Bounds on the spin states of two spin-1 ions joined by a ligand at 90°

The cluster has six orbitals and eight electrons, with model parameters in eV:
- ions A and B: orbitals d₁ and d₂ at ε = −4.4; U = 4, J = 0.8
- ligand L: orbitals x and y at ε = −6; U = 4, J = 1.2
Each atom has Σ εᵢnᵢ + U Σ nᵢ↑nᵢ↓, plus Kanamori's (U − 5J/2)nᵢnⱼ − 2J Sᵢ·Sⱼ + J(c†ᵢ↑c†ᵢ↓cⱼ↓cⱼ↑ + h.c.) for each pair of its orbitals. The hopping −t Σσ (c†ᵢσ cⱼσ + h.c.) has t = 0.71 for A(d₁)–L(x), A(d₁)–L(y) and B(d₁)–L(y); t = −0.71 for B(d₁)–L(x); t = −0.1 for A(d₁)–B(d₁).

E(S) is this finite model's lowest energy with total spin S, measured from −26.4 eV, the rounded minimum without hopping. Which spin is lowest, and how much of the Hilbert space does a proof need?

Bounds are rounded outwards (lower ones down, upper ones up, after a tiny safety margin that can shift even round values). Differences and percentages come from the printed numbers.

Write n(s) for an atom with n electrons and spin s. The atomic multiplets used below are
- A and B: 1(1/2) at −4.4; 2(1) at −7.2; 2(0) at −5.6; 3(1/2) at −5.2
- L: 2(1) at −11.6; 2(0) at −9.2 and −6.8; 3(1/2) at −12; 4(0) at −12

Sort the states of spin S into classes by the multiplet on each atom, merging classes that differ by a symmetry of the bond pattern. If a state's parts have lengths xₖ, then ⟨H⟩ ≥ Σ fₖxₖ² − 2Σ τₖₗxₖxₗ, where fₖ is class k's atomic energy and τₖₗ, for l < k, is the norm of the hopping between two classes. So this comparison matrix's lowest eigenvalue bounds E(S) from below. H also conserves the parity of the electron count in each of {A(d₁), L(x), L(y), B(d₁)}, A(d₂) and B(d₂), so each parity sector can have its own matrix, and E(S) is at least the least of their bounds. Numerically a lowest state lies in (even, odd, odd) for S = 0, 1 and 2. There the matrix has eight classes for S = 0, eight classes for S = 1 and three classes for S = 2. Hopping within a class lowers f by the amount shown.

class | A L B | f | τ to earlier rows, S = 0 | τ to earlier rows, S = 1 | τ to earlier rows, S = 2 | x² at the bound, S = 2 | true weight
1 | 2(1) 4(0) 2(1) | 0 | – | – | – | 0.721 | 0.733
2 | 2(1) 4(0) 2(0) | 1.6 | no such state | – | no such state | – | –
3 | 3(1/2) 3(1/2) 2(1) | 2 | 1.42 to 1, 0.0500 within | 1.42 to 1, 1.00 to 2, 0.100 within | 1.42 to 1, 0.100 within | 0.260 | 0.249
4 | 2(0) 4(0) 2(0) | 3.2 | – | no such state | no such state | – | –
5 | 3(1/2) 3(1/2) 2(0) | 3.6 | 0.0866 to 3, 1.42 to 4, 0.0500 within | 1.00 to 2, 0.0866 to 3, 0.0500 within | no such state | – | –
6 | 3(1/2) 2(1) 3(1/2) | 4.4 | 0.710 to 3, 1.23 to 5 | 1.23 to 3, 1.00 to 5 | 1.42 to 3 | 0.019 | 0.018
7 | 3(1/2) 4(0) 1(1/2) | 4.8 | 0.173 to 1, 1.23 to 3, 0.100 to 4, 0.710 to 5 | 0.141 to 1, 0.141 to 2, 1.23 to 3, 0.710 to 5 | no such state | – | –
8 | 3(1/2) 2(0) 3(1/2) | 6.8 | 1.23 to 3, 0.710 to 5 | 1.23 to 3, 0.710 to 5 | no such state | – | –
9 | 3(1/2) 2(0) 3(1/2) | 9.2 | 1.23 to 3, 0.710 to 5 | 1.23 to 3, 0.710 to 5 | no such state | – | –

With their entries unrounded, the matrices' lowest eigenvalues are at least −0.9978, −1.2585 and −0.8517. Next, keep all states below a cut in f. Alone they give an upper bound. Keeping their coupling to the rest, whose own block is replaced by floors from its comparison matrix, gives a lower bound. For S = 2 the cuts keep 1, 9, 13 and 15 of 15 states. The last row is a verified diagonalization, and the others took 0.4 s in all.

method | E(0) | E(1) | E(2)
classes by charge alone | ≥ −1.781 | ≥ −1.479 | ≥ −0.894
classes by multiplet | ≥ −1.127 | ≥ −1.598 | ≥ −0.894
classes by multiplet and parity | ≥ −0.998 | ≥ −1.259 | ≥ −0.852
cut at 1 eV | [−0.998, 0.001] | [−1.259, 0.001] | [−0.852, 0.001]
cut at 3 eV | [−0.998, −0.736] | [−0.833, −0.737] | [−0.828, −0.737]
cut at 6 eV | [−0.811, −0.766] | [−0.817, −0.787] | [−0.828, −0.827]
cut at 10 eV | [−0.811, −0.810] | [−0.817, −0.816] | [−0.828, −0.827]
all states | [−0.8106, −0.8105] | [−0.8162, −0.8161] | [−0.8272, −0.8271]

For S = 2 the multiplet bound in the sector shown misses the last row's upper end by 0.0246 eV, or 3.0% of |E(2)|, which measures the gain from hopping. Making the true state's couplings between classes all negative changes nothing, so the slack comes from its parts not attaining the norms and floors. Finer classes needn't help: for S = 1, splitting the charge classes by multiplet lowers the bound. The ground state is a quintet, and the triplet is 10.9 to 11.1 meV higher. Given its upper bound, the rows down to the cut at 6 eV already exclude the other spins shown. Comparing the bounds by multiplet and parity with each other would wrongly favour S = 1. Successive intervals from S = 0 are in the ratio 1 : 1.96, where a Heisenberg coupling gives 1 : 2 and pure double exchange gives equal ones.

With every hopping scaled, the bound by multiplet and parity and a numerical eigenvector give these brackets.

factor | E(0) | E(1) | E(2) | width/|E(2)|
0.25 | [−0.0644, −0.0621] | [−0.0663, −0.0620] | [−0.06272, −0.06197] | 1.2%
0.5 | [−0.258, −0.235] | [−0.286, −0.236] | [−0.2420, −0.2369] | 2.2%
1.5 | [−2.100, −1.556] | [−2.688, −1.571] | [−1.650, −1.599] | 3.2%
2 | [−3.420, −2.392] | [−4.288, −2.417] | [−2.540, −2.461] | 3.2%